Magnetization steps of spins 1 on a polyhedron of 8 triangles, 4 quadrilaterals and 2 hexagons

All 14 sites have spin s = 1. H = Σ J Sᵢ·Sⱼ over 26 bonds:
J = 1 on the path 1–2–…–14, 1–4, 1–13, 2–12, 3–5, 3–7, 4–6, 5–7, 6–9, 8–11, 10–13, 10–14, 11–14, 12–14
Bound the lowest energy E(S) of each total spin. With M the total Sᶻ, which M are provably the ground state's in H − hM?

Bounds on E(S) are rounded outwards (lower ones down, upper ones up), and the largest ε is rounded up. Gaps, steps and percentages come from the printed numbers.

The polarized state has E(14) = 26×1 = 26. A magnon Σ uᵢS⁻ᵢ lowers this by ε if εuᵢ = Σⱼ J sⱼ(uᵢ − uⱼ). Here Σⱼ J sⱼ is 3 on {1,2,8,9} and 4 on {3…7,10…14}, which leads to ε(ε − 4)²(ε − 6)(ε² − 6ε + 4)(ε² − 6ε + 6)(ε² − 8ε + 14)²(ε² − 10ε + 22) = 0. The largest ε is the top root of ε² − 10ε + 22, just under 6.7321. With each spin split into 2s spins 1/2, magnons are bosons whose hard cores and SᶻSᶻ repulsion (J > 0) only raise the energy, so E(14 − k) ≥ 26 − 6.7321k, and ε is the saturation field.

For S = 2, split H − M into solvable pieces and their symmetry images, whose minima add up to a lower bound. S(A) sums the spins on the sites A, and a ⊗ b → c gives the sizes of two spins and of their sum. M′ is a piece's own M:
  0.375 S₁·S(4,13) is least at 1 ⊗ 2 → 1: 0.375×(−3) = −1.125; likewise S₂·S(3,12), S₈·S(7,11) and S₉·S(6,10)
  0.125 S₃·S(2,4,7) is least at 1 ⊗ 3 → 2: 0.125×(−4) = −0.5 [8 images]
  0.125 S(3,4,5)² − 0.25M′ is least at spin 0: 0.125×0 − 0.25×0 = 0; likewise S(5,6,7)², S(10,11,14)² and S(12,13,14)²
  0.375 S(3,5,7)² − 0.25M′ is least at spin 0: 0.375×0 − 0.25×0 = 0; likewise S(4,5,6)², S(10,13,14)² and S(11,12,14)²
  0.5 S(1,3)·S(2,4) − 0.5M′ is least at 2 ⊗ 2 → 0: 0.5×(−6) − 0.5×0 = −3; likewise S(1,12)·S(2,13), S(6,8)·S(7,9) and S(8,10)·S(9,11)
Bonds in several pieces get their full J: 2×0.5 = 1 on 1–2; 0.5 + 0.375 + 0.125 = 1 on 1–4; 0.5 + 0.25 + 2×0.125 = 1 on 3–4; 0.75 + 0.25 = 1 on 3–5; 0.75 + 2×0.125 = 1 on 3–7 (and bonds equivalent by symmetry). The pieces' fields total 2×0.5 = 1 on 1, 2, 8, 9; 0.5 + 2×0.25 = 1 on 3, 4, 6, 7, 10, 11, 12, 13; 4×0.25 = 1 on 5, 14. Subtract the squares' s(s+1) terms, 12. The sum is −4×1.125 − 8×0.5 − 4×3 − 12 = −32.5, so at M = S, E(S) ≥ −32.5 + S.

A moment bound minimizes ⟨H⟩ requiring only ⟨O†O⟩ ≥ 0 for spin polynomials O of a given degree, and that S² acts as S(S+1) in the moments used. From degree 2 it also uses two facts about a sector's lowest state: ⟨[H, Sᵢ·Sⱼ×Sₖ]⟩ = 0, and ⟨[O, [H, O]]⟩ ≥ 0 for O = Σ c Sᵢ·Sⱼ. At S = 2 the sizes are 18 (<0.1 s) and 607 (1 s) moments. Certified bounds on E(S), with the pieces retuned for each S:
S | multiplets | magnons ≥ | pieces ≥ | degree 1 ≥ | degree 2 ≥ | trial ≤
13 | 13 | 19.267 | 19.000 | 1.976 | 19.018 | 19.268
12 | 91 | 12.535 | 12.000 | −4.115 | 12.544 | 12.893
11 | 441 | 5.803 | 5.538 | −9.700 | 6.572 | 7.001
10 | 1638 | −0.929 | −0.889 | −14.780 | 1.108 | 1.579
9 | 4914 | −7.661 | −6.500 | −19.355 | −3.845 | −3.352
8 | 12,285 | −14.393 | −11.500 | −23.425 | −8.283 | −7.787
7 | 26,091 | −21.125 | −16.500 | −26.988 | −12.203 | −11.716
6 | 47,619 | −27.857 | −20.667 | −30.046 | −15.603 | −15.130
5 | 75,075 | −34.589 | −23.750 | −32.598 | −18.482 | −18.021
4 | 102,102 | −41.321 | −26.500 | −34.643 | −20.837 | −20.384
3 | 118,482 | −48.054 | −28.500 | −36.181 | −22.663 | −22.217
2 | 113,841 | −54.786 | −30.500 | −37.210 | −23.950 | −23.514
1 | 83,097 | −61.518 | −31.000 | −37.722 | −24.642 | −24.219
0 | 30,537 | −68.250 | −31.000 | −37.597 | −24.762 | −24.514

Relative to the spectrum's width, about 26 + 24.514 = 50.514, the worst gaps to the trial energies are 87% for magnons (at S = 0), 14% for pieces (at S = 2), 34% for degree 1 (at S = 13) and 0.98% for degree 2 (at S = 8).

M = S is lowest wherever its trial energy − hS is below the lower bound − hS′ of every other spin S′. That proves these steps below saturation:
  M = 12 between h = 12.893 − 6.572 = 6.321 and 19.267 − 12.893 = 6.374
  M = 13 between h = 19.268 − 12.544 = 6.724 and 26 − 19.268 = 6.732
The widest of these, at 6/7 of the full M, spans 0.79% of the saturation field. The table leaves M = 0, 1, 2, 3, 4, 5, 6, 7, 8, 9, 10 and 11 undecided.